Hydrogen in a spherical cavity with a harmonic potential: local-energy bounds

In atomic units, H = −½∇² − 1/r + ½r² acts in the 3D continuum region r < 1.5, with ψ = 0 at r = 1.5. Bound E, the second level with ℓ = 1, from both sides. Levels are counted within that sector.

Bounds, including intermediate ones, are rounded outwards (lower ones down, upper ones up). Gaps and shortfalls come from the printed numbers.

The term ½r² is at least 0. Removing the wall at r = 1.5 lowers every level, to the Coulomb level n = 1 + 2 = 3, so E ≥ −1²/(2·3²) ≥ −0.05556. A share 0.097 of the kinetic energy holds −1/r above its level n = 2, −0.125/0.097. The other 0.903 sees the empty cavity, whose second level exceeds 13.26, so E ≥ 0.903·13.26 − 0.125/0.097 ≥ 10.68. The tangent 1/r ≤ (11/32)/r² + 8/11 turns the empty cavity's Bessel order 3/2 into 5/4. That function's second positive zero exceeds 7.372, so E ≥ 7.372²/4.5 − 8/11 ≥ 11.34.

Put r = 1.5x and write the radial function as r f(x). On 0 < x < 1,
  Hf = [−16x f″ − 64f′ − (48 − 81x³)f]/(72x).
The boundary condition is f(1) = 0. Any such f with one simple node and a bounded local energy e = Hf/f is the second eigenfunction of H − e, with eigenvalue 0, so E lies between the extremes of e. The node is put at x = 9/16. For e to stay finite, f needs f′(0) = −(3/4)f(0) (the cusp), f″(1) = −4f′(1) and f″(9/16) = −(64/9)f′(9/16).

The simplest choice is f = 1084752 − 813564x − 9100917x² + 19585257x³ − 14329160x⁴ + 3573632x⁵ = (1 − x)(9 − 16x)(120528 + 244404x − 546585x² + 223352x³). Then e = (166133088 − 116709200x − 958128x² + 19796724x³ − 44273385x⁴ + 18091512x⁵)/(8678016 + 17597088x − 39354120x² + 16081344x³), which is least near x = 0.54 and greatest at x = 0, so 11.15 ≤ E ≤ 19.15.

Degree 9 allows:
  f = (1 − x)(9 − 16x)(648 + 1314x − 859x² − 2691x³ − 708x⁴ + 6059x⁵ − 4590x⁶ + 1072x⁷) = 5832 − 4374x − 30213x² + 18280x³ + 47159x⁴ + 29175x⁵ − 204113x⁶ + 221342x⁷ − 100240x⁸ + 17152x⁹,
  f′ = −4374 − 60426x + 54840x² + 188636x³ + 145875x⁴ − 1224678x⁵ + 1549394x⁶ − 801920x⁷ + 154368x⁸,
  f″ = −60426 + 109680x + 565908x² + 583500x³ − 6123390x⁴ + 9296364x⁵ − 5613440x⁶ + 1234944x⁷,
  72x·Hf = 5044032x − 3814416x² − 21532280x³ − 21289926x⁴ + 172505979x⁵ − 236624936x⁶ + 134333383x⁷ − 22463961x⁸ − 17356449x⁹ + 17928702x¹⁰ − 8119440x¹¹ + 1389312x¹²,
  e = (560448 + 1132976x − 241672x² − 5051038x³ + 5566309x⁴ − 1850067x⁵ − 108804x⁶ + 490779x⁷ − 371790x⁸ + 86832x⁹)/(46656 + 94608x − 61848x² − 193752x³ − 50976x⁴ + 436248x⁵ − 330480x⁶ + 77184x⁷).
Expand both polynomials in x^j(1 − x)^(9 − j):
j | numerator | denominator | ratio
0 | 560448 | 46656 | 12.012
1 | 6177008 | 514512 | 12.006
2 | 28998264 | 2374632 | 12.212
3 | 72058218 | 5941440 | 12.128
4 | 104248073 | 8664408 | 12.032
5 | 91682156 | 7611624 | 12.045
6 | 49199026 | 4082184 | 12.052
7 | 15785829 | 1317024 | 11.986
8 | 2824541 | 234360 | 12.052
9 | 213973 | 17640 | 12.130
The denominators are positive, so f has no other zero and e is a weighted mean of the ratios. Rows 7 and 2, rounded outwards, prove 11.985 ≤ E ≤ 12.212. Subdivision sharpens that to 12.012 ≤ E ≤ 12.130, with e least near x = 0.004.

The next level in the sector is Δ ≈ 12.9 higher. Polynomials that share a numerical solution's node, near x = 0.5630, are fitted to flatten e about its energy. Checked exactly, they give:
degree | lower | upper | gap/Δ | seconds
7 | 11.83 | 12.33 | 0.039 | 0.01
9 | 12.060 | 12.081 | 0.0016 | 0.02
11 | 12.07012 | 12.07061 | 3.8e-5 | 0.03
13 | 12.0703607 | 12.0703683 | 5.9e-7 | 0.03

At E ≈ 12.07 the eigenfunction's series begins 1 − 0.75x − 5.21x² + 3.13x³ + 9.95x⁴ − 5.09x⁵, and f/5832 begins 1 − 0.75x − 5.18x² + 3.13x³ + 8.09x⁴ + 5.00x⁵. The printed f of degree 9 has ⟨r⟩ ≈ 0.8083, against 0.8078 for the eigenfunction (both uncertified). Its bounds are 0.0091 Δ apart, while its mean energy is only 2.0e-6 Δ below E (from unrounded values). With the node held at 9/16, the fit of degree 13 gives only 12.032 ≤ E ≤ 12.103, a gap of 0.0055 Δ. The comparison bounds fall short of the best upper bound by 0.94 Δ (free atom), 0.11 Δ (shared kinetic energy) and 0.057 Δ (inverse-square tangent).

Local-energy bounds on the lowest level at four values of ℓ:
ℓ | lower | upper
0 | 0.697 | 0.698
1 | 3.628 | 3.629
2 | 6.764 | 6.765
3 | 10.375 | 10.376
So E lies above the lowest levels of ℓ = 0, 1, 2 and 3.